Heat-bath dynamics of an Ising chain with a three-spin coupling

Each site of an infinite chain has a spin + or −. A configuration's weight has a factor 3 for each triple of consecutive spins whose product is + and 2 for each pair of equal neighbours. At rate 1 each site is redrawn given all the others. Bound the generator's gap Δ in equilibrium.

All bounds are rounded outwards (lower ones down, upper ones up), and net rates are rounded down. The percentage width comes from the printed bounds, as does the percentage after “at least”, which is rounded down.

Minus the generator is H = Σhᵢ, with projectors hᵢ = 1 − (conditional average over site i). In each context, with a dot for that site, the odds of +:− are
108:1 in ++·++
12:1 in ++·+− −+·++
1:3 in ++·−+ +−·++ −+·−− −−·+−
3:1 in ++·−− −−·++
1:27 in +−·+− −+·−+
1:12 in +−·−+
3:4 in +−·−− −−·−+
4:3 in −+·+−
27:4 in −−·−−

Path coupling gives Δ ≥ κ if a one-site difference between two copies always heals faster, by κ, than it spreads. It spreads to a neighbour at the difference of that neighbour's two flip rates. The worst contexts, one for each net rate:
context | healing rate | spreading rates at offsets −2,−1,1,2 | net
+++−·+−−− | 1 | 1/2, 323/436, 77/124, 1/2 | −1.37
−−+−·+−−− | 1 | 96/217, 323/364, 77/124, 1/2 | −1.46
−+++·++−− | 1 | 32/91, 323/436, 323/364, 1/2 | −1.48
+−++·++−− | 1 | 3/14, 323/364, 323/364, 1/2 | −271/182
−−++·++−− | 1 | 1/2, 323/364, 323/364, 1/2 | −323/182
So it fails.

H² is H plus anticommutators, and only nearby ones can be negative. They obey {hᵢ,hⱼ} ≥ −c(hᵢ + hⱼ), with c the largest canonical correlation below 1 between the two sites, given the rest. The leading cases at each distance, one for each nonzero value:
context | joint weights | c²
++··++ | [[108,1], [1,3]] | 323²/(109·4·109·4) = 104329/190096
++··+− | [[108,9], [1,27]] | 2907²/(117·28·109·36) = 104329/158704
+−··−+ | [[1,27], [27,36]] | 693²/(28·63·28·63) = 121/784
+−··−− | [[1,3], [27,4]] | 77²/(4·31·28·7) = 121/496
−+··+− | [[12,1], [1,27]] | 323²/(13·28·13·28) = 104329/132496
−+··−− | [[12,4], [9,12]] | 108²/(16·21·21·16) = 81/784
−−··−− | [[9,27], [27,4]] | 693²/(36·31·36·31) = 5929/15376
++·−·++ | [[1,3], [3,1]] | 8²/(4·4·4·4) = 1/4
++·−·+− | [[1,27], [3,9]] | 72²/(28·12·4·36) = 3/28
++·−·−+ | [[1,12], [3,4]] | 32²/(13·7·4·16) = 16/91
++·−·−− | [[9,12], [27,4]] | 288²/(21·31·36·16) = 48/217
+−·−·−+ | [[1,12], [12,16]] | 128²/(13·28·13·28) = 0.124
+−·−·−− | [[9,12], [108,16]] | 1152²/(21·124·117·28) = 0.156
−−·−·−− | [[81,108], [108,16]] | 10368²/(189·124·189·124) = 0.196
So c ≤ 323/364 and 1/2 at distances 1 and 2: H² ≥ (1 − 2Σc)H has coefficient −1.77 and fails.

The transfer matrix on ++, +−, −+, −− is [[6,1,0,0], [0,0,1,6], [2,3,0,0], [0,0,3,2]]. From x⁴ − 8x³ + 9x² − 32x + 256 = 0 its top eigenvalue is 6.397, with left vector (1, 0.2495, 0.1986, 0.3404) and right (1, 0.3972, 0.4989, 0.3404). Unrounded, these give P(+++) = 0.714, P(++−) = 0.0473, P(+−+) = 0.0148, P(+−−) = 0.0606, P(−++) = 0.0473, P(−+−) = 0.0282, P(−−+) = 0.0606, P(−−−) = 0.0276, which add up to 1 before rounding.

Upper bounds. A test function Σₓe^(ikx)uₓ gives Δ ≤ f/S, its Dirichlet form over its variance, per site. Below, [w] is 1 where the string w occurs and 0 elsewhere. For u = [+++] at k = 0, f sums probability × rate × |change|² over one direction of each move that contributes: ++(−→+)++ 0.005814 × 108/109 × 9; ++(−→+)+− 0.003464 × 12/13 × 4; ++(−→+)−+ 0.02610 × 1/4 × 1; ++(−→+)−− 0.01187 × 3/4 × 1; −+(−→+)++ 0.003464 × 12/13 × 4; −+(−→+)+− 0.002064 × 4/7 × 1; +−(−→+)++ 0.02610 × 1/4 × 1; −−(−→+)++ 0.01187 × 3/4 × 1. S is the Fourier sum of the covariances at all distances, and both come from unrounded values. The best few distinct bounds from each length of string, with k the best multiple of π/2 or π/3 for each u:
u | mean | covariance at distance 0, 1, … | k | S | f | Δ ≤
spin | 0.673 | 0.547, 0.246, 0.116 | 0 | 1.90 | 0.229 | 0.121
[++] | 0.761 | 0.182, 0.135, 0.0903 | 0 | 0.9557 | 0.08885 | 0.0930
[+−] | 0.0754 | 0.0697, −0.00569, −0.000159 | 0 | 0.0918 | 0.0218 | 0.238
[+++] | 0.714 | 0.204, 0.160, 0.118 | 0 | 1.205 | 0.1095 | 0.0909
[+−−] | 0.0606 | 0.0569, −0.00367, −0.00367 | 0 | 0.0691 | 0.0175 | 0.254
[++++] | 0.669 | 0.221, 0.180, 0.141, 0.104 | 0 | 1.461 | 0.1405 | 0.0962
Optimizing u on 3, 4, 5, 7, 9 sites (4, 8, 16, 64, 256 parameters, 0.6 s) gives Δ ≤ 0.0840, 0.0826, 0.0823, 0.0822, 0.0822 at k = 0.

Lower bounds. Let εₘ be the least nonzero level of m consecutive terms with the worst fixed boundary. Terms more than 2 apart commute, so their products are ≥ 0, and ‖h‖ ≤ 1. Squaring the block and adding its translates, as Knabe did, then gives Δ ≥ (mεₘ − 2²)/(m − 2), which no length below makes positive. A semidefinite program also finds a γ for which H² − γH splits into positive m-term pieces and positive distant products, so Δ ≥ γ.
m | largest matrix | εₘ ≥ | that boundary | unknowns in the program | γ | seconds
3 | 8 | 0.1442 | −+…+− | 96 | 0.0189 | 0.07
4 | 16 | 0.1385 | −+…+− | 448 | 0.0620 | 0.2
5 | 32 | 0.1013 | −+…+− | 1920 | 0.0773 | 2
6 | 64 | 0.1060 | −+…+− | 7936 | 0.0793 | 79
7 | 128 | 0.1055 | −+…+− | – | not run | 0.1
8 | 256 | 0.0966 | −+…+− | – | not run | 0.6

So 0.0793 ≤ Δ ≤ 0.0822, a width of 3.5% of the upper bound. The level ε₈ exceeds Δ by at least 17%.